A Delsarte–Yudin test of an eigenspace embedding of the Schläfli graph with all antipodes as a ground state of 1/r² on S¹⁹

N = 54 classical particles lie on the unit sphere in ℝ²⁰, and r is the chord between two. The energy E sums 1/r² over all 1431 pairs, and E₀ is its minimum. The candidate is the vertices of the Schläfli graph, which is distance-regular with intersection array {16, 5; 1, 8}, projected on the eigenspace −2 of its adjacency matrix and normalized, together with their negatives.

Bounds are rounded outwards (lower ones down, upper ones up). Unlike other decimals, differences from a bound (also as percentages) use its printed value.

A vertex has 16, 10 others at graph distances 1, 2. The eigenvalue equation for the inner products t_i at distance i reads 16t₁ = −2, 1 + 10t₁ + 5t₂ = −2t₁, so they are −1/8, 1/10. Their squares sum to 27/20 over all vertices, which confirms the dimension 27/(27/20) = 20. The negatives repeat each count with the opposite sign.

With t = x·y = 1 − r²/2, a pair has f(t) = 1/(2 − 2t). The zonal polynomials of S¹⁹ are P₁ = t, P₂ = (20t² − 1)/19, P₃ = (22t³ − 3t)/19, P₄ = (176t⁴ − 44t² + 1)/133, … Decimals are calculated from unrounded values, and then rounded.
t | partners n | f | P₂ | P₃ | P₄
−1 | 1 | 1/4 | 1 | −1 | 1
−1/8 | 16 | 4/9 | −11/304 | 85/4864 | 13/4864
−1/10 | 10 | 5/11 | −4/95 | 139/9500 | 19/4375
1/10 | 10 | 5/9 | −4/95 | −139/9500 | 19/4375
1/8 | 16 | 4/7 | −11/304 | −85/4864 | 13/4864
So E/N = ½ Σ n f = 24583/1848. The candidate's structure factors S_k = 1 + Σ n P_k are S₁ = 0, S₂ = 0, S₃ = 0, S₄ = 288927/133000, so it's a 3-design. Any configuration's S_k are sums of squares, and for h = Σ c_k P_k,
2E/N = 54c₀ − h(1) + Σ n (f − h) + Σ_(k≥1) c_k S_k.
A bound needs h ≤ f and c₁, c₂, … ≥ 0.

In an ideal 3-design, the 53 partners would have Σt = −1, Σt² = 17/10, Σt³ = −1. Gauss quadrature puts them at the roots of 330t² + 190t − 7, that is at −0.6105, 0.0347, with weights 4.4, 48.6. Let h touch f nearby. The divided differences of f at −11/18, −11/18, 1/20, 1/20 are
order 0: 9/29, 9/29, 10/19, 10/19
order 1: 162/841, 180/551, 200/361
order 2: 3240/15979, 3600/10469
order 3: 64800/303601
Newton's products expand as
t + 11/18 = 11/18 + P₁
(t + 11/18)² = 343/810 + (11/9) P₁ + (19/20) P₂
(t + 11/18)²(t − 1/20) = 647/16200 + (1999/4455) P₁ + (4009/3600) P₂ + (19/22) P₃
So h = 158616/303601 + 0.5362247 P₁ + (6876/15979) P₂ + (32400/175769) P₃. The slack f − h = (64800/303601)(t + 11/18)²(t − 1/20)²/(1 − t) is nonnegative on [−1, 1). Hence E₀/N ≥ (54c₀ − h(1))/2 = (54 × 158616/303601 − 922/551)/2, and
13.2694 ≤ E₀/N ≤ 13.3025.

These bounds differ by 0.0331, which is 4.6% of the 0.727 saved over random positions. Of the slack, 26.9% comes from t = −1, 33.3% from t = −1/8, 17.3% from t = −1/10, 4.5% from t = 1/10 and 18.0% from t = 1/8. The candidate is not a ground state: numerical descent reaches a verified E/N ≤ 13.2996, which is below the candidate's E/N by 0.0029, or 8.8% of the gap. So 13.2694 ≤ E₀/N ≤ 13.2996.

Lower degrees give 13.00 (degree 1, contacts at −0.019) and 13.213 (degree 2, contacts at −1, 0.013).